Pairing of 18 active electrons in shells of a circular disc: quasi-spin bounds

Above four frozen levels, the model keeps seven levels at ε = 0, 0.8, 1.7, 3, 3.4, 3.6, 5.4 (in model units), with room for Ω = 2, 2, 2, 2, 1, 2, 2 time-reversed pairs. All 18 electrons are paired (seniority 0). With p_j pairs in level j, and S₊ = Σ S_j₊ creating a pair in any state,
H = 1.6 p₂ + 3.4 p₃ + 6 p₄ + 6.8 p₅ + 7.2 p₆ + 10.8 p₇ − G S₊S₋, G = 2.
Bound the lowest energy E in this sector.

Bounds are rounded outwards (lower ones down, upper ones up), and the terms that go into them to the safe side. Gaps come from the printed numbers, unless stated otherwise.

The levels are quasi-spins 1, 1, 1, 1, 1/2, 1, 1, with S_j₊S_j₋ = p_j(Ω_j − p_j + 1). The Fermi sea p = (2, 2, 2, 2, 1, 0, 0) gives E ≤ 28.8 − 2·(2·1 + 2·1 + 2·1 + 2·1 + 1·1) = 10.8. The total quasi-spin is ≤ 13/2, so its Casimir gives S₊S₋ ≤ 9·5 = 45 and E ≥ 28.8 − 2·45 = −61.2. The state φ that attains 45 fills each level to 9/13, and has energy (9/13)·64.8 − 90 ≤ −45.1.

Cauchy–Schwarz. Here the hole ordering S₊S₋ = S₋S₊ + 5 does better. With weights w = 0.127, 0.134, 0.143, 0.157, 0.081, 0.165, 0.193 of sum 1, S₋S₊ ≤ Σ S_j₋S_j₊/w_j, so H ≥ Σ f_j(p_j) − 10 with convex f_j:
f₁ = −(2/0.127)(p + 1)(2 − p), increments 0, 31.5
f₂ = 1.6 p − (2/0.134)(p + 1)(2 − p), increments 1.6, 31.5
f₃ = 3.4 p − (2/0.143)(p + 1)(2 − p), increments 3.4, 31.4
f₄ = 6 p − (2/0.157)(p + 1)(2 − p), increments 6.0, 31.5
f₅ = 6.8 p − (2/0.081)(p + 1)(1 − p), increments 31.5
f₆ = 7.2 p − (2/0.165)(p + 1)(2 − p), increments 7.2, 31.4
f₇ = 10.8 p − (2/0.193)(p + 1)(2 − p), increments 10.8, 31.5
The 9 smallest increments end at 31.5 (next: 31.5) and give p = (1, 2, 2, 1, 0, 2, 1), so E ≥ −31.5 + 3.2 + 6.8 − 19.48 − 24.7 + 14.4 − 9.93 − 10 ≥ −71.3.

Schur complement. The state φ draws 9 of 13 places without replacement, so its energy variance is (9·4/12)·[483.44/13 − (64.8/13)²] ≤ 37.03. Orthogonal to φ the quasi-spin is ≤ 11/2, so S₊S₋ ≤ 8·4 and H ≥ 28.8 − 2·32 = −35.2. With φ's energy rounded down, the lower root of (−45.14 − E)(−35.2 − E) = 37.03 gives E ≥ −48.03.

Two-level pieces. Write H as a sum of six pieces, each with one step of the spectrum and a share of G, so that E is at least the sum of their minima. With q pairs above level k, a piece is tridiagonal in q, for two quasi-spins that Perron–Frobenius makes maximal.
k | piece | quasi-spins | q | lowest ≥
1 | 1.6 q − 0.2 S₊S₋ | 1, 11/2 | 7 to 9 | 2.876
2 | 1.8 q − 0.34 S₊S₋ | 2, 9/2 | 5 to 9 | −4.516
3 | 2.6 q − 0.56 S₊S₋ | 3, 7/2 | 3 to 7 | −13.280
4 | 0.8 q − 0.18 S₊S₋ | 4, 5/2 | 1 to 5 | −5.531
5 | 0.4 q − 0.08 S₊S₋ | 9/2, 2 | 0 to 4 | −2.597
6 | 3.6 q − 0.64 S₊S₋ | 11/2, 1 | 0 to 2 | −24.496
Piece 1 has diagonal (3.8, 6, 9) and off-diagonal −0.2·(8, √54). Shifted by −2.876, its pivots are 0.924, 0.353, 0.013 > 0.
Piece 2 has diagonal (−0.86, 0.6, 3.42, 7.6, 13.14) and off-diagonal −0.34·(√96, √126, √96, 6). Shifted by 4.516, its pivots are 3.66, 2.08, 0.935, 0.249, 0.94 > 0.
Piece 6 has diagonal (−17.28, −18.16, −16.48) and off-diagonal −0.64·(√54, 8). Shifted by 24.496, its pivots are 7.22, 3.27, 0.0014 > 0.
Summing all six, E ≥ −47.55.

Barta. No off-diagonal element of H is positive, so E is at least the least local energy Hψ/ψ of any ψ > 0. With the amplitude Π x_j^p_j on each placement of the 9 pairs, Hψ/ψ = Σ 2ε_j p_j − G[9 + (Σ p_j/x_j)(Σ (Ω_j − p_j) x_j)]. For x = 1, 0.948, 0.892, 0.809, 0.783, 0.77, 0.659, the five lowest of the 140 fillings p and the highest are
(2, 2, 0, 0, 1, 2, 2): 46 − 2·(9 + 11.0192·3.402) ≥ −46.975
(0, 0, 2, 2, 1, 2, 2): 61.6 − 2·(9 + 11.6238·3.896) ≥ −46.973
(2, 0, 0, 2, 1, 2, 2): 54.8 − 2·(9 + 11.38164·3.68) ≥ −46.969
(2, 2, 2, 0, 0, 1, 2): 38.8 − 2·(9 + 10.6855·3.171) ≥ −46.968
(0, 2, 0, 2, 1, 2, 2): 58 − 2·(9 + 11.4914·3.784) ≥ −46.967
(0, 2, 2, 2, 1, 2, 0): 43.2 − 2·(9 + 10.6986·3.318) ≥ −45.796
So E ≥ −46.975.

The projected BCS state (S₁₊ + 0.94 S₂₊ + 0.88 S₃₊ + 0.8 S₄₊ + 0.78 S₅₊ + 0.76 S₆₊ + 0.66 S₇₊)⁹|0⟩/9! has a squared norm of about 26.6, the t⁹ coefficient of (1 + t)² (1 + 0.8836 t)² (1 + 0.7744 t)² (1 + 0.64 t)² (1 + 0.6084 t) (1 + 0.5776 t)² (1 + 0.4356 t)². It has ⟨p⟩ ≈ 1.55, 1.50, 1.45, 1.36, 0.668, 1.31, 1.16 and, from unrounded values, Σ 2ε_j⟨p_j⟩ ≤ 42.037 and ⟨S₊S₋⟩ ≥ 44.30249, so E ≤ 42.037 − 2·44.30249 ≤ −46.567. Barta's least and greatest local energies Hψ/ψ for a converged ψ > 0 (140 components, 30 ms) give −46.570 ≤ E ≤ −46.569, with ⟨p⟩ ≈ 1.55, 1.50, 1.45, 1.36, 0.664, 1.31, 1.16. That upper bound is a gain of 57.369 on the sea, of which this projected state misses 0.0035%.

The column G = 2 gives the gap from each lower bound above to −46.569, as a share of that gain. The other two use their own gains, and retuned, unrounded bounds.
method | G = 0.5 | G = 2 | G = 8 | time
Casimir | 144% | 26% | 5.8% | <1 ms
Cauchy–Schwarz | 76% | 43% | 35% | 60 ms
Schur | 96% | 2.5% | 0.023% | <1 ms
two-level pieces | 32% | 1.7% | 0.091% | 0.2 s
Barta | 14% | 0.71% | 0.036% | 50 ms